The saturation field of the spin-(1, 3/2) Heisenberg sawtooth chain with single-ion anisotropy and biquadratic exchange

Each cell n ∈ ℤ has spins aₙ and bₙ of lengths 1 and 3/2 (ħ = 1), and

H = H₀ − h Sᶻ_total, with H₀ = Σₙ [aₙ·bₙ + bₙ·aₙ₊₁ + 0.25 aₙ·aₙ₊₁ + (aᶻₙ)² + (bᶻₙ)² + 0.1 [(aₙ·bₙ)² + (bₙ·aₙ₊₁)²]].

Bracket h_sat, the least h at which the polarized state is a ground state.

Bounds are rounded outwards (lower ones down, upper ones up), but values after ≈ are rounded to the nearest.

The polarized state has ⟨H₀⟩ = 2 × 3/2 + 0.25 × 1 + 1 + 9/4 + 2 × 0.1 × 9/4 = 6.95 per cell. A magnon (one spin lowered by a step) of momentum k costs an eigenvalue of h + T, where the Hermitian matrix T has

T_aa = −4.65 + 0.5 cos k, T_bb = −4.1, T_ab = 0.525√6 (1 + e^(−ik)).

With u = cos k, det(h + T) = h² + 0.5uh − 8.75h − 5.3575u + 15.7575. This is h² − 8.25h + 10.4 at k = 0 and (h − 4.1)(h − 5.15) at k = π. Over all k, the largest root in h occurs at k = 0. Below it a magnon lowers the energy, so h_sat ≥ h₁ ≈ 6.697086.

From above, H is the sum of the translates of

K = a₁·b₁ + b₁·a₂ + (1/4) a₁·a₂ + (1/2) [(aᶻ₁)² + (aᶻ₂)²] + (bᶻ₁)² + (1/10) [(a₁·b₁)² + (b₁·a₂)²] − h[(1/2) (aᶻ₁ + aᶻ₂) + bᶻ₁],

whose polarized state lies below all its states with 1, 2, 3 and 4 magnons beyond h ≈ 6.69709, 5.615, 4.376 and 3.471 respectively (no larger number needs more than the highest of these), so h_sat ≤ 6.69709.

So 6.69708 ≤ h_sat ≤ 6.69709, which is within 0.00001 of h₁.

With coupling g on (aₙ·bₙ)² + (bₙ·aₙ₊₁)², the cluster b₁…b₃ confirms each h₁ as h_sat to 0.00001:

g | h₁ | reached at
0.05 | 6.5733 | k = 0
0.15 | 6.8210 | k = 0
0.2 | (85 + √2905)/20 ≈ 6.9449 | k = 0
0.3 | 7.1929 | k = 0
0.4 | (45 + √865)/10 ≈ 7.4411 | k = 0